Stability against breakup of charges (+3, −4, +3, −2) of masses (10, 5, 1.5, 1)

Four point charges move in continuous three-dimensional space, with H = Σ pᵢ²/2mᵢ + Σᵢ<ⱼ qᵢqⱼ/rᵢⱼ and ħ = 1. Particles 1 to 4 have charges +3, −4, +3, −2 and masses 10, 5, 1.5, 1. E is the bottom of the spectrum, at zero total momentum. Labels such as 12 name groups of particles. Is there a bound state, and by how much?

All bounds are rounded outwards (lower ones down, upper ones up). Percentages come from the printed numbers and, except the first trial function's, are rounded down.

By the HVZ theorem the continuum starts at the lowest breakup into two fragments. A trial energy proves binding only against lower bounds on those. A fragment with no attraction counts as 0, and a pair with attraction −g/r and ν = 1/mᵢ + 1/mⱼ has −g²/(2ν). Triples are bounded below by a verified local energy (Barta) or by their pairs. Upper bounds come from Gaussians or from their own breakups. Rounded outwards:
12: g = 12, ν = 0.3, energy −240
14: g = 6, ν = 1.1, energy [−16.364, −16.363]
23: g = 12, ν = 13/15, energy [−83.077, −83.076]
34: g = 6, ν = 5/3, energy −10.8
123: [−247.289, −246.614], at least 2.7% below its pair 12
124: [−240.336, −240.000], not shown to be below its pair 12
134: [−16.392, −16.363], not shown to be below its pair 14
234: [−83.218, −83.076], not shown to be below its pair 23

The breakups are:
fragments | their charges | energy
12 + 34 | −1, +1 | −250.8
123 + 4 | +2, −2 | [−247.289, −246.614]
124 + 3 | −3, +3 | [−240.336, −240.000]
14 + 23 | +1, −1 | [−99.441, −99.439]
234 + 1 | −3, +3 | [−83.218, −83.076]
134 + 2 | +4, −4 | [−16.392, −16.363]
13 + 24 | +6, −6 | 0
The lowest is 12 + 34. If the lowest breakup has oppositely charged fragments, their 1/r tail binds them. Here every breakup is of that type. So the system is bound whatever a trial function gives.

A first trial function is exp(−Σ aᵢⱼrᵢⱼ²), with a₁₂ = 450, a₁₄ = 0.55, a₂₃ = 1.9, a₃₄ = 2.8 and the rest zero. Its kinetic energy is (3/2)Σaν ≈ (3/2)(450 × 0.3 + 0.55 × 1.1 + 1.9 × 13/15 + 2.8 × 5/3) ≈ 212.9. Each ⟨1/r⟩ is √(8/(πΩ)), where Ω is the pair's resistance in a network of conductances aᵢⱼ: Ω₁₂ = 0.002220, Ω₁₃ = 0.4252, Ω₁₄ = 0.5956, Ω₂₃ = 0.4239, Ω₂₄ = 0.5948, Ω₃₄ = 0.3100. The potential energy is −12 × 33.87 + 9 × 2.447 − 6 × 2.068 − 12 × 2.451 + 8 × 2.069 − 6 × 2.866 ≈ −426.9. The total, about −214.0, is 15% short of −250.800.

Sums of such Gaussians, with every aᵢⱼ locally optimized as a random search adds terms, under a growing cap on their widths, give in ball arithmetic the upper bounds U. Margins are relative, and rounded down.
Gaussians | U | margin below −250.800 | seconds
1 | −214.2 | −14.6% | 0.02
3 | −249.0 | −0.718% | 0.08
8 | −251.8 | 0.398% | 0.3
20 | −253.107 | 0.919% | 0.9
60 | −253.456 | 1.05% | 2.5
200 | −253.489 | 1.07% | 11

U first passes −250.800 with eight Gaussians. The system is bound, by at least 2.68. A separate splitting of H into triples gives E ≥ −255.64, so the binding energy is at most 4.84.

In the last trial state (⟨1/r⟩ is rounded so as to raise the energy, and ⟨r⟩ is uncertified):
pairs | qᵢqⱼ | ⟨1/r⟩ | ⟨r⟩ | ⟨r⟩ of the pair alone
12 | −12 | 39.880 | 0.0377 | 0.0375
13 | +9 | 4.0221 | 0.382 | –
14 | −6 | 2.3294 | 0.569 | 0.275
23 | −12 | 4.1460 | 0.382 | 0.108
24 | +8 | 2.3203 | 0.570 | –
34 | −6 | 3.2411 | 0.469 | 0.417